Casimir bounds for Mn₅ as a bow tie

All 5 sites are Mn³⁺ (s = 2). H = Σ J Sᵢ·Sⱼ over 6 bonds (model values, cm⁻¹):
J = 10 on 1–2, 1–3, 1–4, 1–5, 2–3, 4–5
Bound E₀, the lowest of its 3125 energies, by splitting H into solvable pieces.

Bounds are rounded outwards (lower ones down, upper ones up). Gaps, the slack and its shares come from the printed numbers.

If H is a sum of pieces, E₀ is at least the sum of their lowest eigenvalues. S(A) sums the spins on the sites A, so S(A)² = Σ s(s+1) + 2Σ Sᵢ·Sⱼ. Two such spins of sizes a and b, coupled to c (written a ⊗ b → c), have S(A)·S(B) = [c(c+1) − a(a+1) − b(b+1)]/2. Images are under the 8 symmetries generated by (4 5), (2 3) and (2 4)(3 5).

Minimizing each bond, E₀ ≥ −6×10×2×(2 + 1) = −360. That would need S₁·S(2,3,4,5) = −4×6 = −24, below its minimum −18.

A star is a site with some of its neighbours. A linear program shares the couplings among stars:
  5 S₁·S(2,3,4,5) ≥ −5×2×(8 + 1) = −90
  5 S₂·S(1,3) ≥ −5×2×(4 + 1) = −50; likewise S₃·S(1,2), S₄·S(1,5) and S₅·S(1,4)
Pairs in several pieces get their full J: 2×5 = 10 on 1–2, 2–3 (and pairs equivalent by symmetry). So E₀ ≥ −90 − 4×50 = −290. No weights do better: ⟨Sᵢ·Sⱼ⟩ = −4.5 on 1–2, 1–3, 1–4, 1–5; −5.5 on 2–3, 4–5 obeys all such inequalities at this energy. But it makes S(1,2,3)² = 18 + 2×(−2×4.5 − 5.5) = −11, below its minimum 0.

Adding triangles:
  5 S(1,2,3)² ≥ 0; likewise S(1,4,5)²
Subtract the squares' s(s+1) terms, 30×6 = 180. So E₀ ≥ −180.

S(A)², S(B)² and S(A)·S(B) commute, so mixed pieces are solvable too, bonded or not:
  10 S₁·S(2,3,4,5) + (25/9) S(2,3,4,5)² is least at 2 ⊗ 3 → 1: 10×(−8) + (25/9)×12 = −140/3
  −(50/9) S(2,3)·S(4,5) + (20/9) S(2,3)² + (20/9) S(4,5)² is least at 4 ⊗ 4 → 8: −(50/9)×16 + (20/9)×20 + (20/9)×20 = 0
Pairs in several pieces get their full J: 50/9 + 40/9 = 10 on 2–3; 50/9 − 50/9 = 0 on 2–4. Subtract the squares' s(s+1) terms, 20×6 = 120. So E₀ ≥ −140/3 − 120 = −500/3.

Any state's mean energy bounds E₀ from above. A collinear state with 2, 4 down frustrates 1–3, 1–5 and gives −4×40 + 2×40 = −80. In a coupled state Sᵢ acts as gᵢS(A) (projection theorem), with g = 1 at first. Joining A to B adds the energy K times the product S(A)·S(B), where K = Σ J gᵢgⱼ over the bonds between them:
  S₂ with S₃, 2 ⊗ 2 → 1: product (2 − 6 − 6)/2 = −5, K = 10, energy −50; g scales by 1/2 and 1/2.
  S₄ with S₅, 2 ⊗ 2 → 1: product (2 − 6 − 6)/2 = −5, K = 10, energy −50; g scales by 1/2 and 1/2.
  S(2,3) with S(4,5), 1 ⊗ 1 → 2: product (6 − 2 − 2)/2 = 1, K = 0, energy 0; g scales by 1/2 and 1/2.
  S₁ with S(2,3,4,5), 2 ⊗ 2 → 0: product (0 − 6 − 6)/2 = −6, K = 4×10×(1/4) = 10, energy −60.
So E₀ ≤ −2×50 − 60 = −160, with S = 0.

method | certified E₀ | relative gap to −160.00
6 bonds | ≥ −360.00 | 125%
+ 15 stars | ≥ −290.00 | 81%
+ 2 triangles | ≥ −180.00 | 13%
2 pieces as above | ≥ −166.67 | 4.2%
SDP, ⟨O†O⟩ ≥ 0 for O linear in the spins (3 moments, <0.1 s) | ≥ −180.01 | 13%
SDP, O quadratic (16 moments, <0.1 s) | ≥ −163.34 | 2.1%
collinear | ≤ −80.00 | 50%
coupled | ≤ −160.00 | 0
diagonalization (blocks ≤ 70, <0.1 s) | −160.0001 to −159.9999 | <0.001%

Uncertified ⟨Sᵢ·Sⱼ⟩, averaged over images, in one of the degenerate ground states (coupled state in brackets): −1.50 (−1.50) on 1–2, −5.00 (−5.00) on 2–3. The last split's slack, −160 + 166.67 = 6.67, divides among its pieces by how far their means in that state (from unrounded correlations) exceed their minima:
piece | mean | minimum | share with images
10 S₁·S(2,3,4,5) + (25/9) S(2,3,4,5)² | −43.33 | −140/3 | 50%
−(50/9) S(2,3)·S(4,5) + (20/9) S(2,3)² + (20/9) S(4,5)² | 3.33 | 0 | 50%